Bounds from closed walks for the Falicov–Kimball model on the square lattice of staggered dimers at n = 1

Spin-½ electrons move on an infinite two-dimensional lattice with sites A and B in each cell. Each cell's bonds, with the far end's cell offset in brackets, are of three types:
  α (dimers): A–B, with t↑ = 1
  β (between dimers): B–A(1,0), B–A(0,1), with t↑ = 0.8
  γ (between dimers): B–A(1,1), with t↑ = 0.8
Each site has four bonds.

  H = −Σ_bonds t↑ T↑_ij + Σ_sites U d_i,

with T↑_ij = c†_i↑ c_j↑ + h.c., n_i = n_i↑ + n_i↓ and d_i = n_i↑ n_i↓. Here U = 4. There is n = 1 electron per site, with any magnetization, and e is the ground-state energy per site. What do closed walks prove about e and ⟨d⟩?

Bounds are rounded outwards (lower ones down, upper ones up). Gaps come from the printed bounds.

The Langer–Mattis bound. The lattice is bipartite, with A on one side and B on the other, so averaging over particle–hole conjugation makes every ⟨n_iσ⟩ = ½. Then b_iσ = (2n_i,−σ − 1)c_iσ has {b, b†} = 1 and ⟨{c, b†}⟩ = 0, so c and b obey Pauli's principle as two orbitals would. Since d = (c†b + b†c)/4 + n_σ/2, H is quadratic in them apart from U/4 per site, and a level ε of the spin-up hopping matrix gives the block [[ε, 1], [1, 0]] for spin up, which takes all of U. Filling the negative levels gives
  e ≥ 1 − avg √(0.25ε² + 1),
where avg is the mean over that matrix's spectrum. Freezing the down spins on either sublattice, with equal probability, puts the up spins in a staggered potential ±2, so
  e ≤ 1 − avg √(0.25ε² + 1). The two expressions agree, so this is the exact energy.

At wave vector k the levels solve ε² − 2.92 − 2.88 cos k₁ − 2.88 cos k₂ − 1.6 cos(k₁ + k₂) − 1.28 cos(k₁ − k₂) = 0. Let w count the walks of j steps to each site, weighted by the product of their t. Then Σw², averaged over the start, is M_2j = avg ε^2j.
  From A (and likewise B), by j:
    1: 1 on B; 0.8 on B(−1,−1), B(−1,0), B(0,−1). Σw² = 2.92.
    2: 2.92 on A; 1.44 on A(−1,0), A(0,−1), A(0,1), A(1,0); 0.8 on A(−1,−1), A(1,1); 0.64 on A(−1,1), A(1,−1). Σw² = 18.92.
    3: 5.864 on B; 5.44 on B(−1,−1), B(−1,0), B(0,−1); 2.08 on B(0,1), B(1,0); 1.792 on B(−2,−1), B(−1,−2), B(−1,1), B(1,−1); 1.664 on B(−2,0), B(0,−2); 0.8 on B(1,1); 0.64 on B(−2,−2); 0.512 on B(−2,1), B(1,−2). Σw² ≈ 151.78.
    4: 18.92 on A; 12.5568 on 4 sites; 8.8192 on A(−1,−1), A(1,1); 7.8848 on A(−1,1), A(1,−1); 3.0976 on 4 sites; 2.304 on 4 sites; 1.8432 on 4 sites; 0.64 on A(−2,−2), A(2,2); 0.4096 on A(−2,2), A(2,−2). Σw² ≈ 1342.9.
Carried on to j = 6, this gives M_2 = 2.92, M_4 = 18.92, M_6 ≈ 151.78, M_8 ≈ 1342.9, M_10 ≈ 12572 and M_12 ≈ 122110. Numbers marked ≈ are rounded from exact fractions, which the later steps use.

In x = ε², the square root has negative even derivatives and positive odd ones. So Gauss's quadrature overestimates its mean, and Radau's, with an extra node at x = 0, underestimates it.
  One Gauss node, at M_2: e ≥ 1 − √(0.25 × 2.92 + 1) ≥ −0.3153.
  One Radau node, at M_4/M_2 = 473/73 with weight M_2²/M_4 ≈ 0.45066: 1 − (0.54934) × 1 − (0.45066)√(0.25 × 473/73 + 1) gives e ≤ −0.2787.
More nodes are zeros of the orthogonal polynomials P_(j+1) = εP_j − a_j P_(j−1), with a_j = 2.92, 6496/1825, ≈2.8080, ≈3.0297, ≈2.8894, ≈2.9064. An equation with ≈ has rounded coefficients, and the nodes solve the exact one. Each sum is of weight × square root, and its bound is certified from unrounded values.
  Gauss, to M_6: x² − 9.2875x + 8.1995 ≈ 0 at 0.98794 and 8.29955; 0.73575 × 1.11668 + 0.26425 × 1.75354 ≈ 1.28497, so e ≥ −0.2850.
  Radau, to M_8: x² − 12.317x + 27.83 ≈ 0 at 2.98084 and 9.33632; 0.38749 × 1.00000 + 0.44034 × 1.32106 + 0.17217 × 1.82595 ≈ 1.28358, so e ≤ −0.2835.
  Gauss, to M_10: x³ − 15.207x² + 54.665x − 23.691 ≈ 0 at 0.500878, 4.751904 and 9.953731; 0.579298 × 1.060764 + 0.299454 × 1.479181 + 0.121248 × 1.867735 ≈ 1.283904, so e ≥ −0.2840.
  Radau, to M_12: x³ − 18.113x² + 90.464x − 104.58 ≈ 0 at 1.65341, 6.11327 and 10.34626; 0.29971 × 1.00000 + 0.39081 × 1.18885 + 0.21927 × 1.59007 + 0.09021 × 1.89382 ≈ 1.28382, so e ≤ −0.2838.
Walks of 16 steps give −0.28385 ≤ e ≤ −0.28383, and of 24 or 32 steps give −0.28384 ≤ e ≤ −0.28383, in <0.1 s.

Anderson's bound instead spreads one cell of H − μN over equivalent terms of an operator h on the sites A00 B00 A01 B01 A10 A11, numbered from 1, and takes its lowest level over all particle numbers. Sites are named by position, so B10 is site B of cell (1,0). The best weights, at μ = 2, round to
  h = −T↑_12 − 0.8 T↑_23 − 0.8 T↑_25 − 0.8 T↑_26 + 8 d_2 − 4 n_2.
With 0, 1, 2, … electrons the lowest levels are about 0.00, −4.631, −4.631, −4.631, −4.631, −4.631, −4.631, −4.631, −4.631, −4.631, −4.631, −4.631, 0.00. The proved minimum gives e ≥ [−4.63059 + 2 × 2]/2 ≥ −0.31530.
Below, U varies, and the best bounds' gap is relative to |upper bound|.
U | Langer–Mattis | cluster | upper bound | gap
1 | −0.52259 | −0.64023 | −0.52243 | 0.031%
2 | −0.41316 | −0.48995 | −0.41315 | last digit
4 | −0.28384 | −0.31530 | −0.28383 | last digit
8 | −0.16751 | −0.17486 | −0.16750 | last digit
16 | −0.08908 | −0.09024 | −0.08907 | last digit
The cluster is better in no row.

Thus, at U = 4, −0.28384 ≤ e ≤ −0.28383. The lower bound comes from walks of 32 steps, by a separate certificate that is not shown. Since e is concave in U with slope ⟨d⟩, the chord to U = 8 gives ⟨d⟩ ≥ (−0.16751 + 0.28383)/4 ≥ 0.029, and that to U = 2 gives ⟨d⟩ ≤ (−0.28383 + 0.41316)/2 ≤ 0.065. Uncertified, the exact formula's slope is 0.047, and a mean-field state with about the energy of the upper bound has 0.047.